Quantum bond vibrations in an acyclic C₁₃H₁₅⁺ skeleton

In a Su–Schrieffer–Heeger model without Coulomb terms, 12 π electrons in all, each of spin ½, move on 13 carbon atoms, bonded along 1–2–3–4–5–6–7–8–9, 4–12–13, 6–10–11. The one-electron matrix h has −t on each of the 12 bonds, and each t is the coordinate of its own untruncated oscillator, with the potential (t − 1)²/κ and the quantum ω. In units of an unstrained bond's hopping, κ = 0.4 and ω = 0.1. Enclose the ground energy E, counted from the free oscillators' zero-point energy.

Bounds are rounded outwards (lower ones down, upper ones up), and both terms of a bond's energy are rounded so as to lower it. The tables' gaps come from the printed numbers.

At t = 1, det(x + h) = x(x³ + x² − 2x − 1)(x³ − x² − 2x + 1)(x⁶ − 7x⁴ + 12x² − 5). The occupied Hückel levels are −2.157, −1.802, −1.314, −1.247, −0.789, −0.445, which before rounding give −15.507. A Lewis structure that doubles 2–3, 4–5, 6–7, 8–9, 10–11, 12–13, at t = 1.4, gives E ≤ −6·2.4 = −14.4.

At any geometry the electrons' energy is at least −tr|X| − μ, with X = h − μ, and tr|X| ≤ tr(A + XA⁻¹X)/2 for every matrix A > 0. That is quadratic in the t's, so H lies above a set of softened harmonic oscillators. For μ = 0 and a diagonal A, each atom adds −A/2. A bond gains −ct², with c the mean of 1/A on its two atoms, and its ground energy is −c/(1 − κc) + (ω/2)(√(1 − κc) − 1).
A = 1.8, as in McClelland's bound, gives E ≥ −13·0.9 − 12(0.7143 + 0.006) = −20.3436. Better, take A = 1.4 on the four atoms with one bond, 1.8 on the seven atoms with two bonds and 2.2 on the two atoms with three bonds:
four bonds of type 1–2: c = 40/63, 1 − κc = 47/63, energy −0.8511 − 0.0069
two bonds of type 2–2: c = 5/9, 1 − κc = 7/9, energy −0.7143 − 0.006
six bonds of type 2–3: c = 50/99, 1 − κc = 79/99, energy −0.633 − 0.0054
So E ≥ −(4·1.4 + 7·1.8 + 2·2.2)/2 − 4·0.858 − 2·0.7203 − 6·0.6384 = −20.003.

From above, relaxing the bonds to t = 1 + κp, with p the bond order, moves the levels to −2.65, −2.24, −1.68, −1.62, −1.09, −0.64, at an elastic cost of 2.169. From the unrounded levels, that determinant gives E ≤ −17.658, and mixing in states with one phonon and one electron–hole pair gives E ≤ −17.683 (30 ms). The unrounded levels' HOMO–LUMO gap goes from 0.445 to 0.636. The tables give upper minus lower bound relative to the upper bound's gain over Hückel, here 2.176. The choice A = |X|, with μ at the Fermi level, makes the inequality exact at one geometry. At the relaxed one its diagonal is 1.18, 1.75, 1.50, 1.95, 1.49, 1.95, 1.50, 1.75, 1.18, 1.69, 1.27, 1.69, 1.27. The first two rows are worked above, and each later bound is a separate certificate with a full matrix A.
A | E ≥ | gap
a number | −20.3436 | 122%
by number of bonds | −20.003 | 107%
|X| with every t ≈ 1.26 | −17.927 | 11%
|X| at the relaxed geometry | −17.795 | 5.1%
optimized (30 ms) | −17.791 | 5.0%

At the relaxed geometry the comparison potential touches the true one and is convex, so for classical nuclei that geometry is the global minimum (to 10⁻⁶ in energy). The optimized A leaves frequencies of 0.66, 0.66, 0.69, 0.72, 0.76, 0.76, 0.82, 0.84, 0.87, 0.87, 0.89, 0.89 times ω. Against the determinant it loses 0.133, 2.8% of that in the potential's minimum and 97.2% in zero-point energy, while the phonon admixture gains 0.025. Uncertified:
bonds | Hückel p | relaxed t | mean t in the lower bound
1–2, 8–9 | 0.81 | 1.34 | 1.33
2–3, 7–8 | 0.55 | 1.21 | 1.21
3–4, 6–7 | 0.61 | 1.26 | 1.25
4–5, 5–6 | 0.58 | 1.23 | 1.23
4–12, 6–10 | 0.42 | 1.15 | 1.15
10–11, 12–13 | 0.90 | 1.37 | 1.37

one change | range of relaxed t | E ≥, relaxed A | E ≥, optimized A | E ≤ | gap
ω = 0.03 | as above | −17.700 | −17.699 | −17.666 | 1.5%
ω = 0.3 | as above | −18.067 | −18.037 | −17.727 | 14%
ω = 0.5 | as above | −18.340 | −18.266 | −17.762 | 22%
ω = 1 | as above | −19.021 | −18.794 | −17.832 | 41%
κ = 0.1 | 1.04 to 1.09 | −16.080 | −16.080 | −16.049 | 5.7%
κ = 0.2 | 1.08 to 1.18 | −16.652 | −16.650 | −16.592 | 5.3%
κ = 0.3 | 1.12 to 1.28 | −17.223 | −17.221 | −17.137 | 5.2%
κ = 1.2 | 1.36 to 2.14 | unstable | −22.381 | −22.109 | 4.1%
κ = 1.5 | 1.42 to 2.44 | unstable | −24.136 | −23.791 | 4.2%